Rotational levels of ³⁵Cl¹⁶O⁻ up to J = 80

For the ¹Σ⁺ state of ³⁵Cl¹⁶O⁻, let ρ = r/(1.697 Å) > 0 be the scaled bond length and z = 1 − 1/ρ. At rotational quantum number J, in cm⁻¹,

H_J = 0.5334(−d²/dρ² + J(J + 1)/ρ²) + V, V = 199900z² − 222000z³ + 8000z⁴ − 278000z⁵ + 2600000z⁶.

The constant B = 0.5334 belongs to the reduced mass 10.975 u. V was fitted to CCSD(T)/def2-TZVPPD energies from 1.46 to 2.11 Å (rms error 3 cm⁻¹ about its unrounded minimum) and made to keep a single well outside that range; the rounded numbers define H_J.

Bound the lowest eigenvalue E(J) for J ≤ 80, and the rotational constant B₀ = 0.5334⟨1/ρ²⟩ of the J = 0 state. All claims are about this model, not about experiment.

Bounds, including the coefficients of linear ones, the range of B₀'s percentage change and any figure marked "at least", are rounded outwards (lower ones down, upper ones up). Gaps and percentages come from the printed numbers.

By Sturm's theorem V ≥ 147850(z − 0.00032)² − 0.06 for all z < 1. The right side is Kratzer's potential, 147850/ρ² − 295605.4/ρ + 147755.3. Its 1/ρ² term joins the centrifugal one, leaving a Coulomb problem at any J. With g = 147850/0.5334 = 277184.102 and n = ½ + √(g + (J + ½)²),

E(J) ≥ 147850·0.99968²·(1 − g/n²) − 0.06.

At J = 0, n = 526.983003 and E ≥ 280.3; at J = 80, n = 533.101495 and E ≥ 3646.0. The curve 147000z², also under V and with its own g = 275590.551, gives a lower bound β on the next level when n is raised by 1.

Trial functions ρ^p exp(−bρ) have rational moments. For J = 0 take p = 611.8 and b = 610, so that (1223.6 − k)⟨zᵏ⁺¹⟩ = (3.6 − 2k)⟨zᵏ⟩ + k⟨zᵏ⁻¹⟩ and ⟨z⟩ = 0.00294, ⟨z²⟩ = 0.000821779, ⟨z³⟩ = 4.548×10⁻⁶, ⟨z⁴⟩ = 2.01×10⁻⁶, ⟨z⁵⟩ = 7.66×10⁻⁹ and ⟨z⁶⟩ = 8.21×10⁻⁹. The kinetic energy is 0.5334·610²/1222.6 = 162.341 and ⟨V⟩ = 164.274 − 1.010 + 0.016 − 0.002 + 0.021. The sum ε, rounded up below, is an upper bound, and with the variance σ² Temple's lower bound is ε − σ²/(β − ε).

J | Kratzer's bound | p | b | ε | σ² | β | Temple's bound
0 | 280.3 | 611.8 | 610 | 325.65 | 167 | 836.5 | 325.31
20 | 503.2 | 612.5 | 610 | 548.26 | 164 | 1058.3 | 547.93
40 | 1146.9 | 608.5 | 604 | 1192.06 | 164 | 1698.7 | 1191.73
60 | 2200.4 | 604.8 | 597 | 2248.70 | 160 | 2746.8 | 2248.37
80 | 3646.0 | 599.3 | 587 | 3704.32 | 156 | 4185 | 3703.98

At J = 80 the gap between the bounds, relative to the rotational energy 3379, is 1.7% with Kratzer's curve (200 ms) and 0.010% with Temple's (70 ms, given β). Mixing in the powers ρ^(p−2) to ρ^(p+2) gives [3704.23030, 3704.23055], or 7.4×10⁻⁶% (4 ms, given β, p and b), and with ρ^(p−4) to ρ^(p+4) the gap is 3.0×10⁻⁸% (6 ms). Those nine functions give 325.555805 ≤ E(0) ≤ 325.555806, 548.172077 ≤ E(20) ≤ 548.172078, 1191.972109 ≤ E(40) ≤ 1191.972110, 2248.610798 ≤ E(60) ≤ 2248.610799 and 3704.230513 ≤ E(80) ≤ 3704.230514.

H_J is linear in λ = J(J + 1), so E is a minimum of linear functions and concave in λ. It lies above the chord from λ = 0 to 6480, and below the line given by the J = 0 trial function, whose ⟨1/ρ²⟩ is 1220²/(1223.6·1222.6). For all 81 values of J at once,

325.555 + 0.5214λ ≤ E(J) ≤ 325.65 + 0.5307λ.

At J = 40 (λ = 1640) this reads 1180.651 ≤ E ≤ 1195.998. The chord loses 11 there, against 45 for Kratzer's curve.

B₀ is the slope at λ = 0, so it lies between the slopes of the chords on either side. The operator is just as well defined for the unphysical λ = ±¼. Thirteen functions give E ≥ 325.423146276 at λ = −¼, E ≤ 325.555805389 at 0 and E ≥ 325.688464323 at ¼, so 0.53063573 ≤ B₀ ≤ 0.53063646. Zero-point motion thus changes the rotational constant of ³⁵Cl¹⁶O⁻ by −0.5183% to −0.5180%. Dunham's first-order estimate, with ω = 2√(0.5334·199900) and a₁ = −222000/199900 − 2, is B + 3B²(1 + a₁)/ω = 0.53064158, too high by at least 5.1×10⁻⁶.

Concavity also makes the rigid rotor E(0) + B₀λ an upper bound. Its certified excess, beside the usual centrifugal estimate (0.5334²/199900)λ², is:

J | excess | estimate
20 | [0.25073, 0.25105] | 0.2510683
40 | [3.8262, 3.8275] | 3.828079
60 | [19.0717, 19.0745] | 19.06582
80 | [59.8448, 59.8496] | 59.7645

At J = 80 the estimate is too low by at least 0.080.

Gaps and ratios use the printed bounds unless stated. Intermediate decimals and uncertified values are each rounded from full precision.